A copper complex with 9 nuclei, in a field

An electron spin 1/2 has H = 300 Sᶻ + Σ A S·I (model values, MHz) with 1 × ⁶³Cu (I = 3/2, A = 6) and 8 × ³⁵Cl (I = 3/2, A = 5). Bound the lowest energy E at M = Sᶻ + Σ Iᶻ = −8, 0 and 7.

Bounds are rounded outwards (lower ones down, upper ones up), and the pieces' minima and the coefficients in Hψ/ψ are rounded down. Gains and percentages come from the printed bounds.

A star of bonds has no sign problem, so by Perron–Frobenius each group's total spin K is maximal in the lowest state, K = (3/2, 12). Give each a piece A S·K + βSᶻ − μm, with m = Sᶻ + Kᶻ. These sum to H − μM if Σβ = 300 + μ, and then E ≥ μM + the sum of their minima. Their lower Breit–Rabi levels are −A/4 − μm − ½√(A²(K+½)² + 2Aβm + β²), or AK/2 ± β/2 − μm in the stretched states m = ±(K+½). With μ = 0, β = (101, 199) gives E ≥ −55.252 − 130.084 = −185.336 at every M.

Barta's bound is E ≥ min Hψ/ψ for any ψ > 0, with the off-diagonal elements made negative. View a group as 2K qubits with n up, and take ψ = Π zⁿ. To the diagonal energy, flip-flops add −Σ|A|z(2K − n)/2 with the electron up, and −Σ|A|n/(2z) with it down.

M = −8. The basis state Sᶻ = −1/2, Kᶻ = (3/2, −9) gives E ≤ −(300 + 6×3/2 − 5×9)/2 = −132. With μ = −3 the minima are:
  A = 6, β = 55, at m = 0: −1.5 − ½√(12² + 55²) ≥ −29.647
  A = 5, β = 242, at m = −19/2: −1.25 − 28.5 − ½√(62.5² − 22990 + 242²) ≥ −129.099
So E ≥ −29.647 − 129.099 + 24 = −134.746. With z = (9.434, 3.749), Hψ/ψ is at least:
  electron up, Σn = 5: −194.346 + 31.302n₁ + 11.872n₂, least at (0, 5): −134.986
  electron down, Σn = 6: −115.5 − 3.318n₁ − 3.167n₂, least at (3, 3): −134.955
So E ≥ −134.986 by Barta. Diagonalizing 8 states certifies [−134.39303, −134.39302], with ⟨Kᶻ⟩ ≈ (0.22, −7.73).

M = 0. The basis state Sᶻ = −1/2, Kᶻ = (3/2, −1) gives E ≤ −(300 + 6×3/2 − 5×1)/2 = −152. With μ = −2.5 the minima are:
  A = 6, β = 37, at m = 1: −1.5 + 2.5 − ½√(12² + 444 + 37²) ≥ −21.119
  A = 5, β = 260.5, at m = −3/2: −1.25 − 3.75 − ½√(62.5² − 3907.5 + 260.5²) ≥ −135.249
So E ≥ −21.119 − 135.249 = −156.368. With z = (8.3, 8.3), Hψ/ψ is at least:
  electron up, Σn = 13: −457.2 + 27.9n₁ + 23.25n₂, least at (0, 13): −154.95
  electron down, Σn = 14: −115.5 − 3.362n₁ − 2.802n₂, least at (3, 11): −156.408
So E ≥ −156.408 by Barta. Diagonalizing 8 states certifies [−155.7143, −155.7142], with ⟨Kᶻ⟩ ≈ (0.90, −0.41).

M = 7. The basis state Sᶻ = −1/2, Kᶻ = (3/2, 6) gives E ≤ −(300 + 6×3/2 + 5×6)/2 = −169.5. With μ = −2.2 the minima are:
  A = 6, β = 46, at m = 1: −1.5 + 2.2 − ½√(12² + 552 + 46²) ≥ −25.815
  A = 5, β = 251.8, at m = 11/2: −1.25 + 12.1 − ½√(62.5² + 13849 + 251.8²) ≥ −131.592
So E ≥ −25.815 − 131.592 − 15.4 = −172.807. With z = (15.99, 19.39), Hψ/ψ is at least:
  electron up, Σn = 20: −1191.81 + 50.97n₁ + 50.975n₂, least at (3, 17): −172.325
  electron down, Σn = 21: −115.5 − 3.188n₁ − 2.629n₂, least at (3, 18): −172.386
So E ≥ −172.386 by Barta. Diagonalizing 8 states certifies [−172.1157, −172.1156], with ⟨Kᶻ⟩ ≈ (1.26, 6.24).

Each bound's distance from the upper end of E's enclosure, relative to that end's gain below the basis state. The last two bounds optimize a log ψ that is quadratic in the n's:
M | gain | pieces | Barta | quadratic, lower | quadratic, upper
−8 | 2.39302 | 15% | 25% | −134.409 (0.67%) | −134.39294 (<0.01%)
0 | 3.7142 | 18% | 19% | −155.747 (0.88%) | −155.7142 (<0.01%)
7 | 2.6156 | 26% | 10% | −172.136 (0.78%) | −172.1156 (<0.01%)